Anisotropic chiral two-photon Rabi model with a Stark term and a Kerr term: bounds on ⟨a†a⟩

A doublet (σz = ±1, σ₊ = σ₋† = |↑⟩⟨↓|) couples to untruncated oscillators a and b. In units of a's quantum,
H = a†a + 2b†b + 1.5σz − 0.1σz a†a + 0.2a†²a² + 0.1(a²σ₊ + a†²σ₋) + 0.3(b†²σ₊ + b²σ₋).
Enclose ⟨a†a⟩ in the lowest of the states that H connects to |0,0,↑⟩ (no quanta in a, none in b).

Bounds are rounded outwards (lower ones down, upper ones up), and pivots are rounded down. Widths come from the printed numbers.

b²σ₋ annihilates |0,0,↑⟩, and a†²σ₋ and b†²σ₊ alternately generate |0,0,↑⟩, |2,0,↓⟩, |2,2,↑⟩, |4,2,↓⟩, |4,4,↑⟩, …. In this chain d(n) = ⟨n|H|n⟩ and β(n) = ⟨n−1|H|n⟩², counting sites from 0.
|2j,2j,↑⟩: d(2j) = 2j + 2(2j) + 1.5 − 0.1(2j) + 0.2(2j)(2j−1) = 0.8j² + 5.4j + 1.5, β(2j) = 0.09(2j)(2j−1).
|2j+2,2j,↓⟩: d(2j+1) = (2j+2) + 2(2j) − 1.5 + 0.1(2j+2) + 0.2(2j+2)(2j+1) = 0.8j² + 7.4j + 1.1, β(2j+1) = 0.01(2j+2)(2j+1).
Thus d = 1.5, 1.1, 7.7, 9.3, 15.5, 19.1, 24.9, 30.5, … and β = 0, 0.02, 0.18, 0.12, 1.08, 0.3, 2.7, 0.56, ….

The lowest state is a trial state for H + εa†a, whose lowest level therefore obeys E(ε) ≤ E(0) + ε⟨a†a⟩. So E(0) is needed from above, and E(±ε) from below. The state ψ = (60, −200, 13, −1) has Σψ² = 43770 and Σdψ² = 5400 + 44000 + 1301.3 + 9.3 = 50710.6, and the links subtract 2(12000√0.02 + 2600√0.18 + 13√0.12) ≥ 5609.2, so ⟨H⟩ ≤ (50710.6 − 5609.2)/43770 ≤ 1.0305. Its own value of a†a, (80000 + 338 + 4)/43770 ≈ 1.84, is no bound.

For ε = 0.05, d(2j) = 0.8j² + 5.5j + 1.5 and d(2j+1) = 0.8j² + 7.5j + 1.2. For any weight q > 0, a link can lower the energy by at most qψ(n)² + (β/q)ψ(n−1)², by a completed square. So H ≥ diag R, with R(n) = d(n) − q(n) − β(n+1)/q(n+1) and q(0) = 0. The weights q(2j) = 3(2j) and q(2j+1) = 2(2j+2) give
R(2j) = 0.8j² + 5.5j + 1.5 − 3(2j) − 0.005(2j+1) = 0.8j² − 0.51j + 1.495,
R(2j+1) = 0.8j² + 7.5j + 1.2 − 2(2j+2) − 0.03(2j+1) = 0.8j² + 3.44j − 2.83.
Beyond site 3, R(n) ≥ R(4) = 3.675 ≥ x = 1.1202, so there the pivots of H − x, eliminated inwards by p(n) = d(n) − x − β(n+1)/p(n+1), are at least q(n). From q(4) = 12, rounding down:
p(3): 8.3798 − 1.08/12 → 8.2898
p(2): 6.6798 − 0.12/8.2898 → 6.6653
p(1): 0.0798 − 0.18/6.6653 → 0.0527
p(0): 0.3798 − 0.02/0.0527 → 0.0002
All are positive, so E(0.05) ≥ 1.1202.

For ε = −0.05, d(2j) = 0.8j² + 5.3j + 1.5 and d(2j+1) = 0.8j² + 7.3j + 1. The same q gives R(2j) = 0.8j² − 0.71j + 1.495 and R(2j+1) = 0.8j² + 3.24j − 3.03. Beyond site 3, R(n) ≥ R(4) = 3.275 ≥ x = 0.9373, and from q(4) = 12:
p(3): 8.1627 − 1.08/12 → 8.0727
p(2): 6.6627 − 0.12/8.0727 → 6.6478
p(1): 0.0627 − 0.18/6.6478 → 0.0356
p(0): 0.5627 − 0.02/0.0356 → 0.0009
So E(−0.05) ≥ 0.9373.

Hence ⟨a†a⟩ ≥ (1.1202 − 1.0305)/0.05 = 1.794 and ⟨a†a⟩ ≤ (1.0305 − 0.9373)/0.05 = 1.864. With more digits in the energies, and ⟨a†a⟩ ≈ 1.83 as the scale:
last site kept | ε | lower | upper | width/⟨a†a⟩
1 | ±0.1 | 1.47 | 2.46 | 0.54
1 | ±0.01 | −0.91 | 4.59 | 3.0
1 | ±0.001 | −25.6 | 29.3 | 30
3 | ±0.1 | 1.74 | 1.88 | 0.077
3 | ±0.01 | 1.828 | 1.841 | 0.0071
3 | ±0.001 | 1.8331 | 1.8356 | 0.0014
5 | ±0.1 | 1.74 | 1.88 | 0.077
5 | ±0.01 | 1.828 | 1.841 | 0.0071
5 | ±0.001 | 1.8337 | 1.8350 | 7.1e-4

The curvature −E″(0) ≈ 1.2 adds about 1.2|ε| to the width at small ε, while errors in the energies are divided by |ε|. From the row with last site 5 and ε = ±0.001, 1.8337 ≤ ⟨a†a⟩ ≤ 1.8350.